Three proposed lower bounds for one electron and charges 1/2 and 1/2 at R = 6.6

In atomic units and in the continuum, h = −∇²/2 − 1/(2r₁) − 1/(2r₂), with the centres fixed 6.6 apart. E is its lowest level.
Test these claims.
(a) Each centre binds the electron by at most its own 1s energy, so E ≥ −1/8 − 1/8.
(b) exp(−r₁/2 − r₂/2) has the local energy −1/4 − (1/4)·cos θ, with θ the angle at the electron. Where r₁ = r₂ = 6.6, θ = 60°, and the electron is mostly closer, so E ≥ −1/4 − 1/8.
(c) The first atom has at least −1/8, and by Newton's theorem its cloud feels at most (1/2)/6.6 from the other centre, so E ≥ −1/8 − (1/2)/6.6.

Final and intermediate bounds are rounded outwards (lower ones down, upper ones up), with their coefficients and those of P rounded in the safe direction. The gap comes from the printed bounds.

1. A bound that holds. Put ξ = (r₁ + r₂)/6.6, η = (r₂ − r₁)/6.6, x = η² and ψ = (ξ + c)^σ·e^(−pξ)P(x), with σ = 6.6/(2p) − 1. Then hψ/ψ + 2p²/6.6² = (GP/P − f)/(2r₁r₂), where y = 1/(ξ + c),
f = σ[2pc + σ + 1 − 2(p(c² − 1) + cσ)y + (σ − 1)(c² − 1)y²] and GP = (1 − x)(p²P − 2P′ − 4xP″) + 4xP′.
By Barta's inequality, P > 0 and GP ≥ P·max f prove that h is at least −2p²/R², with R the distance between the centres. P comes from the power series, and a polynomial is nonnegative on [0, 1] if its coefficients' running sums are.
At p = 2.2, σ = 6.6/4.4 − 1 = 0.5, and c = 0.9 gives f ≤ 2.73 − 0.032y + 0.048y² ≤ 2.73 for 0 < y ≤ 1/1.9.
P = 1 + 1.05x + 0.3x² has GP − 2.73P = 0.01 + 0.0755x + 1.551x² − 1.452x³, with running sums 0.01, 0.0855, 1.6365, 0.1845.
So E ≥ −2·2.2²/6.6² = −2/9 ≥ −0.22223.

2. A trial state. Take e^(−2ξ)Y with Y = 1 + 1.2η². The volume element is (ξ² − η²)dξ dη. So for charges Z₁ and Z₂ and a decay rate w in ξ, ⟨h⟩ = 2⟨w²(ξ² − 1) + (1 − η²)Y′²/Y² − R(Z₁ + Z₂)ξ − R(Z₁ − Z₂)η⟩/(R²⟨ξ² − η²⟩), with separate averages over ξ and η. The weight e^(−4ξ) on ξ > 1 gives ⟨ξ⟩ = 5/4 and ⟨ξ²⟩ = 13/8. Also
Y² = 1 + 2.4η² + 1.44η⁴ and (1 − η²)Y′² = 5.76η² − 5.76η⁴.
The weight Y² has mean 2.088 on |η| < 1, and gives ⟨η²⟩ = 2675/5481 and ⟨(1 − η²)Y′²/Y²⟩ = 32/87. So
⟨h⟩ ≈ 2(2²·0.625 + 0.367816 − 6.6·1.25)/(6.6²(1.625 − 0.488050)), and ⟨h⟩ ≤ −0.21734.

3. The claims.
(a) comes to −0.25. That's true, as E ≥ −0.22223, but the argument fails. Each 1s energy uses the whole kinetic energy, and h has it only once.
(b) comes to −0.375. That's true, as E ≥ −0.22223, but the argument fails. Barta's bound needs the least local energy anywhere, however unlikely the place. On the axis beyond either centre θ = 0, which gives −1/2.
(c) comes to −0.20076 (rounded down), and is false: the trial state lies at least 0.01658 below it. Newton's theorem needs a spherical cloud, and the electron can move towards the other centre.

Result: −0.22223 ≤ E ≤ −0.21734. The gap is 2.2% of the trial state's total binding, 0.21734.